Weighted Anderson clusters for a spin-½ Heisenberg strip with four sites and one heptagon per cell

Each cell n ∈ ℤ has spins aₙ, bₙ, cₙ and dₙ of length ½ (ħ = 1), and

H = Σₙ [aₙ·bₙ + bₙ·aₙ₊₁ + aₙ·dₙ + cₙ·aₙ₊₁ + dₙ·cₙ₊₁].

Bound the ground-state energy per cell, e, by sharing each coupling among its copies in a finite cluster, equally and then optimally.

Gaps come from the printed, rounded bounds.

If the translates of K add up to H, then e is at least K's lowest level. All bounds are verified and rounded outwards. On the consecutive sites d₁, a₂, b₂, c₂, d₂, a₃ (written d₁…a₃), equal shares give

K = a₂·b₂ + b₂·a₃ + a₂·d₂ + c₂·a₃ + d₁·c₂.

The sectors of K begin at −2.494 for total spin 0 (5 multiplets), −2.002 for 1 (9), −0.616 for 2 (5) and 1.25 for 3 (1). The lowest is a root of 256λ⁴ + 768λ³ + 96λ² − 592λ − 63. So e ≥ −2.494.

On a₁…c₂, equal shares give

K = (1/2) (a₁·b₁ + a₂·b₂) + b₁·a₂ + a₁·d₁ + c₁·a₂ + d₁·c₂.

The sectors of K begin at −2.274 for total spin ½ (14 multiplets), −2.040 for 3/2 (14), −0.515 for 5/2 (6) and 1.25 for 7/2 (1). So e ≥ −2.274.

The lowest multiplet has ⟨a₁·b₁⟩ = −0.49 and ⟨a₂·b₂⟩ = −0.25. To first order, moving part of a positive coupling to a copy with a higher mean raises the level. Optimizing and rounding gives

K = 0.25 a₁·b₁ + 0.75 a₂·b₂ + b₁·a₂ + a₁·d₁ + c₁·a₂ + d₁·c₂.

The sectors of K begin at −2.2382 for total spin ½, −2.127 for 3/2, −0.609 for 5/2 and 1.25 for 7/2. So e ≥ −2.239. This cluster's −2.237 in the table below uses the shares before rounding.

Matrix-product states of bond dimension χ give e ≤ −1.336 (χ = 2), −1.680 (χ = 4), −1.793 (χ = 8), −1.814 (χ = 16), −1.820 (χ = 32) and −1.821 (χ = 48). For 13 of the 29 clusters tried, picked by their results, the table has the lower bound with equal shares, that level's total spin, and the bound with optimized shares. A gap is the distance to −1.821 as a fraction of |e| ≈ 1.821.

cluster | spins | states | equal shares | total spin | gap | optimized | gap | time
d₁…a₃ | 6 | 64 | −2.494 | 0 | 37% | −2.494 | 37% | 0.01 s
a₁…c₂ | 7 | 128 | −2.274 | ½ | 25% | −2.237 | 23% | 0.02 s
a₁…d₂ | 8 | 256 | −2.218 | 1 | 22% | −2.149 | 18% | 0.03 s
a₁…a₃ | 9 | 512 | −2.168 | ½ | 19% | −1.979 | 8.7% | 0.04 s
b₁…b₃ | 9 | 512 | −2.249 | 3/2 | 24% | −2.142 | 18% | 0.04 s
c₁…c₃ | 9 | 512 | −2.260 | ½ | 24% | −2.175 | 19% | 0.05 s
d₁…d₃ | 9 | 512 | −2.104 | ½ | 16% | −2.071 | 14% | 0.05 s
a₁…b₃ | 10 | 1024 | −2.102 | 1 | 15% | −1.969 | 8.1% | 0.09 s
a₁…c₃ | 11 | 2048 | −2.080 | ½ | 14% | −1.958 | 7.5% | 0.1 s
a₁…d₃ | 12 | 4096 | −2.076 | 1 | 14% | −1.932 | 6.1% | 0.3 s
a₁…a₄ | 13 | 8192 | −2.068 | ½ | 14% | −1.903 | 4.5% | 0.3 s
d₁…d₄ | 13 | 8192 | −1.973 | ½ | 8.3% | −1.921 | 5.5% | 0.4 s
d₁…a₅ | 14 | 16384 | −2.035 | 0 | 12% | −1.899 | 4.3% | 1 s

So −1.899 ≤ e ≤ −1.821. The lower bound comes from the row d₁…a₅, whose shares are listed below. Optimized, a₁…b₃ already beats the −1.973 of 13 spins with equal shares. The cluster c₁…c₃, which cuts b₁·a₂, a₁·d₁, d₀·c₁ on the left and b₃·a₄, a₃·d₃, c₃·a₄ on the right, leaves an optimized gap of 0.354, which is 2.2 times the 0.158 of a₁…a₃, which cuts b₀·a₁, c₀·a₁, d₀·c₁ on the left and a₃·b₃, a₃·d₃, d₂·c₃ on the right.

On d₁…a₅, the rounded shares below, listed from left to right, prove e ≥ −1.899. At the optimum, some state of the lowest level gives all copies of a term one mean. The means are uncertified.

term | copies' means at equal shares | new shares | common mean at the optimum | trial state
aₙ·bₙ | −0.64, −0.56, −0.21 | 0.14, 0.53, 0.33 | −0.357 | −0.512
bₙ·aₙ₊₁ | −0.20, −0.17, −0.64 | 0.4, 0.48, 0.12 | −0.368 | −0.210
aₙ·dₙ | −0.24, −0.20, −0.61 | 0.26, 0.54, 0.2 | −0.306 | −0.236
cₙ·aₙ₊₁ | −0.24, −0.21, −0.24 | 0.3, 0.46, 0.24 | −0.291 | −0.255
dₙ·cₙ₊₁ | −0.68, −0.64, −0.64 | 0.08, 0.46, 0.46 | −0.576 | −0.608

Periodic rings have the uncertified energies per cell −1.7500 for 2 cells (above [−1.899, −1.821]), −1.7898 for 3 (above) and −1.8090 for 4 (above).

With coupling J on dₙ·cₙ₊₁, the cluster a₁…c₂ has these rounded best shares. The upper bounds use χ ≤ 16.

J | equal-share bound | shares of aₙ·bₙ | e ≥ | e ≤
0.25 | −1.922 | 0.5, 0.5 | −1.922 | −1.456
0.5 | −2.011 | 0.375, 0.625 | −2.005 | −1.533
1.5 | −2.595 | 0, 1 | −2.537 | −2.145
2 | −2.940 | 0, 1 | −2.867 | −2.494